Bounding an observable with 2-RDM conditions: 8 electrons in 6 orbitals of methyl vinyl ether with its O–C3–C4–H9 dihedral at 95°

Methyl vinyl ether (C₃H₆O, SMILES COC=C, with its heavy atoms numbered from the left), turned about its C3–C4 bond so that the dihedral O–C3–C4–H9 is 95° (from 180°). Bond lengths in Å: C3–C4 1.32; C3–H8 1.09. We keep 8 electrons in 6 localized RHF/6-31G orbitals, and freeze the other 24. Filled in the mean field: 1 = sp(O), 2 = σ(C3–H8), 3 = p(O), 4 = π(C3–C4). Empty: 5 = π*(C3–C4), 6 = σ*(C3–H8).

H = Σ h_pq E_pq + ½ Σ (pq|rs)(E_pq E_rs − δ_qr E_ps), where E_pq = a_p†a_q + b_p†b_q, and a and b annihilate up and down electrons. Our bounds are for this finite model, defined by these rounded integrals, with h_pq = h_qp, (pq|rs) = (qp|rs) = (rs|pq) and all others zero. Repulsion integrals under 8 were replaced by their mean field. All energies are in millihartree.
h11 = −3959, h22 = −3207, h33 = −3659, h44 = −2362, h55 = −2791, h66 = −2275, h12 = 36, h14 = 43, h15 = −27, h16 = −79, h23 = 26, h24 = −67, h25 = −10, h26 = −314, h34 = −85, h35 = 204, h36 = −37, h45 = −244, h46 = −36, h56 = 40
(11|11) = 903, (11|22) = 259, (11|33) = 682, (11|44) = 242, (11|55) = 348, (11|66) = 268, (22|22) = 705, (22|33) = 301, (22|44) = 321, (22|55) = 450, (22|66) = 644, (33|33) = 701, (33|44) = 256, (33|55) = 382, (33|66) = 302, (44|44) = 455, (44|55) = 393, (44|66) = 321, (55|55) = 509, (55|66) = 440, (66|66) = 638
(13|13) = 83, (15|15) = 16, (16|16) = 8, (24|24) = 13, (25|25) = 37, (26|26) = 159, (35|35) = 62, (45|45) = 63, (46|46) = 14, (56|56) = 26
(11|15) = 35, (11|16) = 56, (11|26) = 45, (11|34) = −13, (11|35) = −132, (11|36) = 21, (11|45) = 33, (22|15) = −10, (22|16) = −24, (22|25) = 10, (22|26) = 16, (22|34) = 26, (22|35) = 49, (22|36) = −15, (22|45) = 76, (22|46) = 32, (22|56) = −14, (33|15) = 16, (33|16) = 30, (33|26) = 54, (33|35) = −121, (33|36) = 17, (33|45) = 46, (44|15) = −10, (44|24) = 16, (44|26) = 51, (44|35) = 40, (44|45) = −40, (44|46) = −17, (44|56) = 10, (55|12) = −8, (55|15) = −11, (55|24) = 11, (55|26) = 104, (55|34) = 20, (55|35) = 35, (55|45) = 54, (66|15) = −10, (66|16) = −22, (66|25) = 9, (66|34) = 24, (66|35) = 45, (66|36) = −14, (66|45) = 69, (66|46) = 34, (66|56) = −13
(12|26) = −10, (13|15) = −29, (15|35) = −9, (16|35) = −14, (23|25) = 11, (23|26) = −8, (24|25) = 14, (24|26) = 12, (24|56) = 12, (25|26) = −9, (25|46) = 12, (25|56) = 26, (26|34) = 10, (26|35) = 16, (26|45) = 28, (34|35) = 12, (34|45) = 16, (45|46) = 16

We want two-sided bounds on A = E52, the one-electron density matrix element between σ(C3–H8) and π*(C3–C4), in the lowest singlet. Which conditions matter for it? The variational 2-RDM (two-electron reduced density matrix) lower bound, or bootstrap, is a semidefinite program. Its unknowns are the one- and two-body moments (expectation values), and it minimizes ⟨H⟩ under conditions that the true state meets. The moments that it finds, the minimizer, need not be those of any state. They can be taken real, and averaged over spin rotations. We start with the sum rules ⟨N⟩ = 8, ⟨E_pq N⟩ = 8⟨E_pq⟩ and ⟨S²⟩ = 0, and with ⟨O†O⟩ ≥ 0 for every O that removes two electrons (the P condition), adds two (Q) or moves one (G). To bound A, we minimize ⟨A⟩ or ⟨−A⟩ instead, with the ceiling ⟨H⟩ ≤ −15591.09, which is just above the energy of the trial state. At each step we try further conditions, going on to larger ones, up to a limit, if none gains much. We shortlist them by their results, and from that list keep the cheapest that narrows the range at least three quarters as much as the best. Tables also give the gain in the energy bound.

For orbital 1, say, α1 = a1†a1, β1 = b1†b1, α1′ = 1 − α1, n1 = E11, m1 = 2 − n1, S1 is its spin, and z1 and d1 project on zero and double occupation. A configuration lists the number of electrons in each orbital. We compare with a trial state, here the lowest singlet eigenvector, at −15591.095. Its main configurations, with their weights rounded down, are 222200 93.7%, 222020 3.1%, 222110 1.6%, 202202 0.69%, 212111 0.23%, 220220 0.20%. Numbers are computed in floating point unless they are called proved. Proved bounds are rounded outwards. Unproved energies and gains can be off by 1 in their last digit, as we round them so that they add up. Working uses the printed numbers, an expectation value given without working uses the unrounded moments, and a 0 may be a small number rounded.

The trial state has ⟨A⟩ = −0.0132. Adding λA to H, made Hermitian, would change its energy by λ⟨A⟩ − ½χλ² to second order, with χ = 1.62 per hartree. So actual states with a small extra energy g can shift ⟨A⟩ by about √(2χg). P, Q and G bound the energy by −15593.107, which is g = 2.017 below the ceiling, and that suggests a range of ±0.0808. Diagonalizing H + λA for all λ shows that actual singlet states within that g shift it by −0.0805 and +0.0809 at most.

Step 1. The range is −0.0937 to 0.0671, a width of 0.1608. We always look at the end that is further from the trial state's value. Here that is the lower end, the minimizer of ⟨A⟩. We show a few of the moments, rounded, in units of 10⁻⁴. We mostly pick ones that differ a lot from the trial state's, or that A or a test below depends on.
moment | meaning | trial state | minimizer
n5 | electrons in π*(C3–C4) | 911 | 1052
m2n6 | holes in σ(C3–H8) times electrons in σ*(C3–H8) | 331 | 393
S2·S5 | spin correlation of σ(C3–H8) and π*(C3–C4) | 2 | −33
E52 | an electron from σ(C3–H8) to π*(C3–C4) | −132 | −937
E62² | a pair from σ(C3–H8) to σ*(C3–H8) | −1709 | −1840
E42E65 | electrons from σ(C3–H8) to π(C3–C4) and from π*(C3–C4) to σ*(C3–H8) | −238 | −309
E62E65 | electrons from σ(C3–H8) to σ*(C3–H8) and from π*(C3–C4) to σ*(C3–H8) | 21 | 96
Against the trial state, the minimizer changes the terms of H that move no electrons by +6.43. Among the others, it saves most on moving a pair from σ(C3–H8) to σ*(C3–H8) (−2.08), then an electron from π(C3–C4) to π*(C3–C4) (−1.03), then a pair from π(C3–C4) to π*(C3–C4) (−0.72).

In the first two steps we search separately for broken equations ⟨[H, E_pq]⟩ = 0, and may reserve a numbered test for one of them, even if other kinds of test promise more. To find the other numbered tests, we scan thousands of simple inequalities at the minimizer, and pick a few that it breaks, favouring short ones with a large estimated gain.

(1) An eigenstate's energy doesn't change to first order when σ(C3–H8) is rotated into π*(C3–C4), so ⟨[H, E52]⟩ = 0. We write out the commutator's largest terms, with the moments as plain numbers, and add the others last.
⟨[H, E52]⟩ = ⟨591 E52 + 40 E54 + 114 E52E62 − 32 E52E64 − 133 E62E65 + 50 E24E54 − 36 E52E45 + …⟩ = 591(−0.0937) + 40(0.156) + 114(0.0239) − 32(−0.0518) − 133(0.0096) + 50(−0.0197) − 36(−0.0254) + (−1.12) ≈ −47.22, which is impossible.

Erdahl's T2 condition is ⟨O†O + OO†⟩ ≥ 0 for any sum O of products of a creator followed by two annihilators. The three-body terms cancel.
(2) This tests the amplitude for moving a pair from π(C3–C4) to π*(C3–C4) with the T2 operators u = b6†a2a6, v = b5†a4a6 and w = b4†a5a6, writing (u,v) for ⟨u†v + vu†⟩.
(u,u) = ⟨α2α6β6′ + α2′α6′β6⟩ = ⟨½ n6 − d6 + ⅔ S2·S6⟩ = ½(208) − 91 + ⅔(−7) ≈ 8.3
(v,v) = ⟨α4β5′α6 + α4′β5α6′⟩ = ⟨½ n6 + ¼ m4n5 − ¼ m4n6 − ¼ n5n6 + ⅓ S4·S5 + ⅓ S4·S6 + ⅓ S5·S6⟩ = ½(208) + ¼(1650) − ¼(115) − ¼(139) + ⅓(−162) + ⅓(6) + ⅓(−17) ≈ 395
(w,w) = ⟨β4′α5α6 + β4α5′α6′⟩ = ⟨1 − ½ m4 − ½ n5 − ½ n6 + ¼ m4n5 + ¼ m4n6 + ¼ n5n6 + ⅓ S4·S5 + ⅓ S4·S6 + ⅓ S5·S6⟩ = 10000 − ½(937) − ½(1052) − ½(208) + ¼(1650) + ¼(115) + ¼(139) + ⅓(−162) + ⅓(6) + ⅓(−17) ≈ 9320
(u,v) = ⟨−a4†b6†b5a2⟩ = ⟨−⅓ E42E65 − ⅙ E62E45⟩ = −⅓(−309) − ⅙(150) = 78
(u,w) = ⟨−a5†b6†b4a2⟩ = ⟨−⅓ E52E64 − ⅙ E62E54⟩ = −⅓(−518) − ⅙(−603) ≈ 273
(v,w) = ⟨−a5†b5†b4a4⟩ = ⟨−½ E54²⟩ = −½(−3575) = 1787.5
For O = 20u − 8v + w, (O,O) = 400(8.3) + 64(395) + 9320 − 320(78) + 40(273) − 16(1787.5) = −4720, which is impossible. The trial state gives 2033.

T1 is like T2, but for products of three annihilators.
(3) This tests the amplitude for moving two electrons from σ(C3–H8) and π*(C3–C4) to π(C3–C4) and σ*(C3–H8) with the T1 operators u = a2b4a6, v = a2b2a6 and w = a2b2a5.
(u,u) = ⟨α2β4α6 + α2′β4′α6′⟩ = ⟨½ n6 + ¼ m2m4 − ¼ m2n6 − ¼ m4n6 − ⅓ S2·S4 + ⅓ S2·S6 − ⅓ S4·S6⟩ = ½(208) + ¼(114) − ¼(393) − ¼(115) − ⅓(−11) + ⅓(−7) − ⅓(6) ≈ 4.8
(v,v) = ⟨α2β2α6 + α2′β2′α6′⟩ = ⟨½ n6 + z2 − ½ m2n6⟩ = ½(208) + 98 − ½(393) = 5.5
(w,w) = ⟨α2β2α5 + α2′β2′α5′⟩ = ⟨½ n5 + z2 − ½ m2n5⟩ = ½(1052) + 98 − ½(194) = 527
(u,v) = ⟨−b4†b2α2′ + b4†b2α6⟩ = ⟨−½ E42m2 + ⅓ E42n6 + ⅙ E62E46⟩ = −½(27) + ⅓(9) + ⅙(1) ≈ −10.3
(u,w) = ⟨a6†b4†b2a5⟩ = ⟨⅓ E42E65 + ⅙ E62E45⟩ = ⅓(−309) + ⅙(150) = −78
(v,w) = ⟨a6†a5 − a6†a5α2′ − a6†a5β2′⟩ = ⟨½ E65 − ½ E65m2⟩ = ½(1) − ½(−65) = 33
For O = 8u + 3v + w, (O,O) = 64(4.8) + 9(5.5) + 527 + 48(−10.3) + 16(−78) + 6(33) ≈ −661, which is impossible. The trial state gives 262.

T2′ extends T2 by letting each of its two squares add its own single annihilators, on any of the same orbitals, to O. Braces limit O to some orbitals. Three sets in braces give the orbitals for each of O's three factors. Doublet or quartet limits O to that spin. We can ask that a few orbitals have a positive reduced density matrix, with only the electron numbers and spins that the other orbitals can complete. Its higher moments are new unknowns, shared with any other condition on those orbitals. A triangle inequality says that the probabilities of an occupation pattern on three spin orbitals and of its opposite have a nonnegative sum. The Brillouin conditions are ⟨[H, E_pq]⟩ = 0, which holds in any eigenstate.
A condition's cost is its number of Lagrange multipliers: one for an equation or inequality, and r(r + 1)/2 for each spin block with r rows, which makes 2034 for P, Q and G.
To search for good orbitals for a type of condition, we estimate the gains of many choices for the end that we look at, solve with up to three of the most promising, and list the best for that end. Other candidates may just take the orbitals of a numbered test. In all we solve with 14 conditions, and list 10.
condition | cost | energy gain | least ⟨A⟩ | greatest ⟨A⟩ | width
(2) alone | 1 | 0.163 | −0.0906 | 0.0643 | 0.1549
(1) alone | 1 | 0.000 | −0.0290 | 0.0026 | 0.0316
(2) with any coefficients | 6 | 0.170 | −0.0905 | 0.0640 | 0.1545
Brillouin conditions | 15 | 0.000 | −0.0257 | 0.0000 | 0.0257
density matrix of {2,5} | 15 | 0.058 | −0.0928 | 0.0656 | 0.1584
T1 on {2}{2,4}{5,6} | 24 | 0.206 | −0.0886 | 0.0640 | 0.1526
quartet T2 on {2,5,6} | 45 | 0.395 | −0.0856 | 0.0583 | 0.1439
T2′ on {2,5}†{2}{6} | 58 | 0.000 | −0.0929 | 0.0661 | 0.1590
doublet T1 on {2,6}{2,5,6}{4,5,6} | 136 | 1.116 | −0.0671 | 0.0409 | 0.1080
all triangle inequalities | 440 | 0.000 | −0.0937 | 0.0671 | 0.1608
The Brillouin conditions close 0% of the energy gap, but 84% of the range. We keep (1) alone.

Step 2. We look at the upper end, the minimizer of ⟨−A⟩.
moment | meaning | trial state | minimizer
m4 | holes in π(C3–C4) | 839 | 754
n5n6 | electrons in π*(C3–C4) times electrons in σ*(C3–H8) | 51 | 178
E52 | an electron from σ(C3–H8) to π*(C3–C4) | −132 | 26
E54 | an electron from π(C3–C4) to π*(C3–C4) | 1426 | 890
E62² | a pair from σ(C3–H8) to σ*(C3–H8) | −1709 | −1783
With K = n5 + n6 electrons excited, ⟨K(K − 1)⟩/⟨K⟩ would be 1 for double excitations alone. It is 0.88 in the trial state and 1.18 in the minimizer, whose excitations come in larger bunches.

(4) An eigenstate's energy doesn't change to first order when π(C3–C4) is rotated into π*(C3–C4), so ⟨[H, E54]⟩ = 0.
⟨[H, E54]⟩ = ⟨94 E54² + 255 E54 − 47 m4n5 + 54 n5 − 108 d5 + 53 E62E54 + 40 m4 + …⟩ = 94(−0.3243) + 255(0.089) − 47(0.1374) + 54(0.0844) − 108(0.0351) + 53(−0.0703) + 40(0.0754) + 1.45 ≈ −12.74, which is impossible.

(5) This tests the amplitude for moving two electrons from σ(C3–H8) and π*(C3–C4) to π(C3–C4) and σ*(C3–H8) with the T2 operators u = b2†a2a6, v = b2†a4a5 and w = b4†a2a5.
(u,u) = ⟨α2β2′α6 + α2′β2α6′⟩ = ⟨½ m2 − z2 + ⅔ S2·S6⟩ = 2
(v,v) = ⟨β2′α4α5 + β2α4′α5′⟩ = ⟨½ m4 − ¼ m2m4 + ¼ m2n5 − ¼ m4n5 + ⅓ S2·S4 + ⅓ S2·S5 + ⅓ S4·S5⟩ = 11
(w,w) = ⟨α2β4′α5 + α2′β4α5′⟩ = ⟨½ m2 − ¼ m2m4 − ¼ m2n5 + ¼ m4n5 + ⅓ S2·S4 + ⅓ S2·S5 + ⅓ S4·S5⟩ = 322
(u,v) = ⟨a2†a6†a5a4⟩ = ⟨⅙ E24E65 − ⅙ E64E25⟩ = 1
(u,w) = ⟨−a6†b4†b2a5⟩ = ⟨−⅓ E42E65 − ⅙ E62E45⟩ = 53
(v,w) = ⟨−a4†b4†b2a2⟩ = ⟨−½ E42²⟩ = −55
For O = 5u − 3v − w, (O,O) = 25(2) + 9(11) + 322 − 30(1) − 10(53) + 6(−55) = −419, which is impossible. The trial state gives 106.

We solve with 11 conditions, and list 8.
condition | cost | energy gain | least ⟨A⟩ | greatest ⟨A⟩ | width
(4) alone | 1 | 0.000 | −0.0278 | 0.0015 | 0.0293
(5) alone | 1 | 0.608 | −0.0281 | 0.0010 | 0.0291
(5) with any coefficients | 6 | 0.724 | −0.0270 | 0.0009 | 0.0279
Brillouin conditions | 15 | 0.000 | −0.0257 | 0.0000 | 0.0257
T2′ on {2,4}†{6}{2,4} | 115 | 0.295 | −0.0287 | 0.0011 | 0.0298
T1 on {2,5}{2,4,6}{4,5,6} | 181 | 1.105 | −0.0247 | −0.0026 | 0.0221
doublet T2 on {2,4,5,6}†{6}{2,4,6} | 210 | 0.870 | −0.0267 | −0.0006 | 0.0261
all triangle inequalities | 440 | 0.000 | −0.0290 | 0.0026 | 0.0316
We keep T1 on {2,5}{2,4,6}{4,5,6}.

Step 3. We look at the lower end, the minimizer of ⟨A⟩.
moment | meaning | trial state | minimizer
n5 | electrons in π*(C3–C4) | 911 | 1050
S4·S5 | spin correlation of π(C3–C4) and π*(C3–C4) | −126 | −186
E52 | an electron from σ(C3–H8) to π*(C3–C4) | −132 | −247
E54 | an electron from π(C3–C4) to π*(C3–C4) | 1426 | 1739
E62² | a pair from σ(C3–H8) to σ*(C3–H8) | −1709 | −1743

We solve with 10 conditions, and list 5.
condition | cost | energy gain | least ⟨A⟩ | greatest ⟨A⟩ | width
Brillouin conditions | 15 | 0.002 | −0.0224 | −0.0047 | 0.0177
T1 on {2,3,6} | 37 | 0.003 | −0.0247 | −0.0026 | 0.0221
T2 on {2,4} | 39 | 0.002 | −0.0246 | −0.0026 | 0.0220
quartet T2 on {2,4,6}†{2,4,6}{4,5,6} | 171 | 0.470 | −0.0215 | −0.0052 | 0.0163
T2 on {2,3,4,5}†{2,5}{2,6} | 484 | 0.301 | −0.0225 | −0.0042 | 0.0183
We keep the Brillouin conditions.

Step 4. We look at the lower end, the minimizer of ⟨A⟩.
moment | meaning | trial state | minimizer
m4 | holes in π(C3–C4) | 839 | 949
n5 | electrons in π*(C3–C4) | 911 | 1033
E52 | an electron from σ(C3–H8) to π*(C3–C4) | −132 | −224
E54² | a pair from π(C3–C4) to π*(C3–C4) | −3461 | −3624
E42E65 | electrons from σ(C3–H8) to π(C3–C4) and from π*(C3–C4) to σ*(C3–H8) | −238 | −326

(6) This tests the amplitude for moving a pair from π(C3–C4) to π*(C3–C4) with the T2 operators u = b2†a2a6, v = b4†a2a5 and w = b5†a2a4.
(u,u) = ⟨α2β2′α6 + α2′β2α6′⟩ = ⟨½ m2 − z2 + ⅔ S2·S6⟩ = 16
(v,v) = ⟨α2β4′α5 + α2′β4α5′⟩ = ⟨½ m2 − ¼ m2m4 − ¼ m2n5 + ¼ m4n5 + ⅓ S2·S4 + ⅓ S2·S5 + ⅓ S4·S5⟩ = 415
(w,w) = ⟨α2α4β5′ + α2′α4′β5⟩ = ⟨1 − ½ m2 − ½ m4 − ½ n5 + ¼ m2m4 + ¼ m2n5 + ¼ m4n5 + ⅓ S2·S4 + ⅓ S2·S5 + ⅓ S4·S5⟩ = 9319
(u,v) = ⟨−a6†b4†b2a5⟩ = ⟨−⅓ E42E65 − ⅙ E62E45⟩ = 85
(u,w) = ⟨−a6†b5†b2a4⟩ = ⟨−⅓ E52E64 − ⅙ E62E54⟩ = 297
(v,w) = ⟨−a5†b5†b4a4⟩ = ⟨−½ E54²⟩ = 1812
For O = 20u − 8v + w, (O,O) = 400(16) + 64(415) + 9319 − 320(85) + 40(297) − 16(1812) = −2033, which is impossible. The trial state gives 1889.

We solve with 9 conditions, and list 6.
condition | cost | energy gain | least ⟨A⟩ | greatest ⟨A⟩ | width
(6) alone | 1 | 0.059 | −0.0218 | −0.0047 | 0.0171
(6) with any coefficients | 6 | 0.092 | −0.0217 | −0.0047 | 0.0170
T1 on {2,4,5,6} | 220 | 0.168 | −0.0217 | −0.0051 | 0.0166
T1 on {2,6}{5,6}{2,3,4,6} | 238 | 0.163 | −0.0214 | −0.0050 | 0.0164
doublet T1 on {2,3,4,5,6} | 820 | 0.470 | −0.0196 | −0.0069 | 0.0127
T2′ on {2,4,5,6}†{2,6}{2,4,6} | 898 | 0.483 | −0.0202 | −0.0069 | 0.0133
We keep doublet T1 on {2,3,4,5,6}.

Step 5. We look at the lower end, the minimizer of ⟨A⟩.
moment | meaning | trial state | minimizer
m4 | holes in π(C3–C4) | 839 | 917
n5 | electrons in π*(C3–C4) | 911 | 998
E52 | an electron from σ(C3–H8) to π*(C3–C4) | −132 | −196
E54 | an electron from π(C3–C4) to π*(C3–C4) | 1426 | 1505
E54² | a pair from π(C3–C4) to π*(C3–C4) | −3461 | −3592

We solve with 16 conditions, and list 9.
condition | cost | energy gain | least ⟨A⟩ | greatest ⟨A⟩ | width
quartet T1 | 210 | 0.000 | −0.0196 | −0.0069 | 0.0127
T2 on {2,5,6} | 423 | 0.029 | −0.0195 | −0.0071 | 0.0124
all triangle inequalities | 440 | 0.000 | −0.0196 | −0.0069 | 0.0127
density matrix of {2,4,5,6} | 507 | 0.286 | −0.0170 | −0.0095 | 0.0075
T2′ on {2,4,5}†{2,6}{2,4,5,6} | 1110 | 0.148 | −0.0186 | −0.0081 | 0.0105
T2 on {2,4,5}†{2,4,6}{2,4,5,6} | 1206 | 0.137 | −0.0186 | −0.0079 | 0.0107
T2′ on {2,4,5,6}†{2,4,6}{2,5,6} | 2380 | 0.179 | −0.0183 | −0.0084 | 0.0099
all of T1 | 2695 | 0.199 | −0.0179 | −0.0086 | 0.0093
T2 on {2,3,4,5,6}†{2,4,6}{2,4,5,6} | 3315 | 0.220 | −0.0178 | −0.0088 | 0.0090
We keep the density matrix of {2,4,5,6}.

For comparison, we add whole conditions to P, Q and G in place of ours.
condition | cost | energy gap | width | width with the Brillouin conditions too
all of T1 | 2695 | 0.236 | 0.0558 | 0.0093
all of T2′ | 30201 | 0.010 | 0.0140 | 0.0023

For the conditions that we kept, the Lagrange multipliers write A and −A as constants plus terms with nonnegative expectation values (sum-of-squares certificates, too long to print). Rounding them and the trial state, checking in exact arithmetic and rounding the result outwards proves −0.0170 ≤ ⟨A⟩ ≤ −0.0094.